Ising network of six spins with a uniform cavity mode

With Pauli matrices X, Y, Z, and no cut-off on the quanta, whose energy is the unit,
H = h + a†a + gV(a + a†), g = 0.4,
h = 0.5(X₁ + X₂ + X₃ + X₄ + X₅ + X₆) + 0.5(Z₁Z₂ + Z₁Z₄ + Z₂Z₃ + Z₂Z₆ + Z₃Z₄ + Z₃Z₅ + Z₄Z₅ + Z₄Z₆ + Z₅Z₆),
V = X₁ + X₂ + X₃ + X₄ + X₅ + X₆.
Enclose the lowest energy E.

Bounds are rounded outwards (lower ones down, upper ones up). Gaps come from the printed numbers.

h has the lowest level −4.278. With |A|² = A†A, dropping |a + gV|² leaves h − 0.16V² ≥ −9.070, where
V² = 6 + 2(X₁X₂ + X₁X₃ + X₁X₄ + X₁X₅ + X₁X₆ + X₂X₃ + X₂X₄ + X₂X₅ + X₂X₆ + X₃X₄ + X₃X₅ + X₃X₆ + X₄X₅ + X₄X₆ + X₅X₆).
The bound ignores the commutators
C = [h, V] = i(Y₁Z₂ + Z₁Y₂ + Y₁Z₄ + Z₁Y₄ + Y₂Z₃ + Z₂Y₃ + Y₂Z₆ + Z₂Y₆ + Y₃Z₄ + Z₃Y₄ + Y₃Z₅ + Z₃Y₅ + Y₄Z₅ + Z₄Y₅ + Y₄Z₆ + Z₄Y₆ + Y₅Z₆ + Z₅Y₆),
D = [V, C] = 4(Y₁Y₂ − Z₁Z₂ + Y₁Y₄ − Z₁Z₄ + Y₂Y₃ − Z₂Z₃ + Y₂Y₆ − Z₂Z₆ + Y₃Y₄ − Z₃Z₄ + Y₃Y₅ − Z₃Z₅ + Y₄Y₅ − Z₄Z₅ + Y₄Y₆ − Z₄Z₆ + Y₅Y₆ − Z₅Z₆),
C†C = 18 + 2(X₁X₂ + X₁X₄ + Y₁Y₅ + Z₁Z₅ + X₂X₃ + X₂X₆ + X₃X₄ + Y₃Y₄ + Z₃Z₄ + X₃X₅ + Y₃Y₅ + Z₃Z₅ + X₄X₅ + X₄X₆ + Y₄Y₆ + Z₄Z₆ + X₅X₆ + Y₅Y₆ + Z₅Z₆) + 4(Y₁Y₃ + Z₁Z₃ + Y₁Y₆ + Z₁Z₆ + Y₂Y₅ + Z₂Z₅ + Y₄Y₅ + Z₄Z₅) + 6(Y₂Y₄ + Z₂Z₄ + Y₃Y₆ + Z₃Z₆) + 2(Y₁Y₂Z₃Z₄ + Y₁Z₂Z₃Y₄ + Z₁Y₂Y₃Z₄ + Z₁Z₂Y₃Y₄ + Y₁Z₂Y₃Z₅ + Y₁Z₂Z₃Y₅ + Z₁Y₂Y₃Z₅ + Z₁Y₂Z₃Y₅ + Y₁Z₂Y₄Z₅ + Y₁Z₂Z₄Y₅ + Z₁Y₂Y₄Z₅ + Z₁Y₂Z₄Y₅ + Y₁Y₂Z₄Z₆ + Y₁Z₂Y₄Z₆ + Z₁Y₂Z₄Y₆ + Z₁Z₂Y₄Y₆ + Y₁Z₂Y₅Z₆ + Y₁Z₂Z₅Y₆ + Z₁Y₂Y₅Z₆ + Z₁Y₂Z₅Y₆ + Y₁Y₃Z₄Z₅ + Y₁Z₃Z₄Y₅ + Z₁Y₃Y₄Z₅ + Z₁Z₃Y₄Y₅ + Y₁Z₄Y₅Z₆ + Y₁Z₄Z₅Y₆ + Z₁Y₄Y₅Z₆ + Z₁Y₄Z₅Y₆ + Y₂Z₃Y₄Z₅ + Y₂Z₃Z₄Y₅ + Z₂Y₃Y₄Z₅ + Z₂Y₃Z₄Y₅ + Y₂Y₃Z₄Z₆ + Y₂Z₃Z₄Y₆ + Z₂Y₃Y₄Z₆ + Z₂Z₃Y₄Y₆ + Y₂Y₃Z₅Z₆ + Y₂Z₃Z₅Y₆ + Z₂Y₃Y₅Z₆ + Z₂Z₃Y₅Y₆ + Y₂Y₄Z₅Z₆ + Y₂Z₄Y₅Z₆ + Z₂Y₄Z₅Y₆ + Z₂Z₄Y₅Y₆ + Y₃Y₄Z₅Z₆ + Y₃Z₄Y₅Z₆ + Z₃Y₄Z₅Y₆ + Z₃Z₄Y₅Y₆) + 4(Y₁Z₂Y₃Z₄ + Z₁Y₂Z₃Y₄ + Y₁Z₂Z₄Y₆ + Z₁Y₂Y₄Z₆ + Y₂Z₃Y₄Z₆ + Z₂Y₃Z₄Y₆ + Y₂Z₃Y₅Z₆ + Z₂Y₃Z₅Y₆ + Y₃Z₄Z₅Y₆ + Z₃Y₄Y₅Z₆).

Eigenstates have ⟨[H, Va]⟩ = ⟨(C − V)a − gV²⟩ = 0. Adding cg times this and its adjoint turns the square into |a + g(1 − c)V − gcC|², and leaves h − g²[(1 + c²)V² − c(1 − c)D + c²C†C]. Its lowest level, a lower bound on E for any c, is at least −9.045 at c = 0.02, −9.036 at 0.03, −9.028 at 0.05, −9.058 at 0.1 and −9.159 at 0.15 (near the best of eleven values tried, 30 ms in all). For c = 0.05 the operator is
h − 0.1604V² + 0.0076D − 0.0004C†C.

The adiabatic bound works with the coordinate q = (a + a†)/2 instead. The zero-point energy of an oscillator of frequency κ gives a†a ≥ (1 − κ²)q² − (1 − κ)/2, and what is left can be minimized at each q. The lowest level of h + 0.8qV is concave in q, so it lies above its chords, and its slope is at most 4.8 in size. At q = −2.8, −2.4, …, 2.8 it is at least −10.753, −8.906, −7.109, −5.438, −4.154, −3.559, −3.598, −4.279, −5.634, −7.329, −9.135, −10.986, −12.859, −14.745, −16.639. With κ = 0.05 the worst piece is −3.429 − 4.715q + 0.9975q² − 0.475, at q ≈ 2.363, so E ≥ −9.476. A finer and wider grid gives −9.475 at κ = 0.05, and a coherent state at q = 2.4 gives E ≤ −8.984.

Ritz gives −5.605 with 1 quantum, −6.588 with 2, −7.792 with 4, −8.759 with 8 and −8.99145 with 16. From below, E ≥ x if every 64×64 pivot Fₙ = h + n − x − (n + 1)g²VFₙ₊₁⁻¹V is positive, where a completed square shows Fₙ ≥ n/2 for large n. With that and Ritz at 44 quanta, E is in [−8.9920575, −8.9920574] (0.2 s). Relative to the shift from h's level (≈ 4.71) the gaps are 1.7% (square), 0.76% (commutator) and 10% (adiabatic).

uncertified means | h | V² | D | C†C
lowest level at c = 0 | −3.54 | 34.55 | 9.88 | 34.94
at c = 0.05 | −3.48 | 34.88 | 8.67 | 35.31
Ritz state, with ⟨a†a⟩ ≈ 5.6 | −3.42 | 35.18 | 7.40 | 35.97

As g varies, with the lower bounds on the left:
g | square | commutator (c) | adiabatic (κ) | E | coherent state
0.1 | −4.461 | −4.442 (0.15) | −4.691 (0.6) | [−4.424, −4.423] | −4.402
0.2 | −5.179 | −5.129 (0.1) | −5.487 (0.2) | [−5.076, −5.075] | −5.040
0.3 | −6.706 | −6.656 (0.1) | −7.071 (0.1) | [−6.605, −6.604] | −6.589
0.4 | −9.070 | −9.028 (0.05) | −9.475 (0.05) | [−8.993, −8.992] | −8.984
0.6 | −16.123 | −16.096 (0.03) | −16.574 (0) | [−16.076, −16.075] | −16.066
0.8 | −26.139 | −26.121 (0.02) | −26.608 (0) | [−26.109, −26.108] | −26.105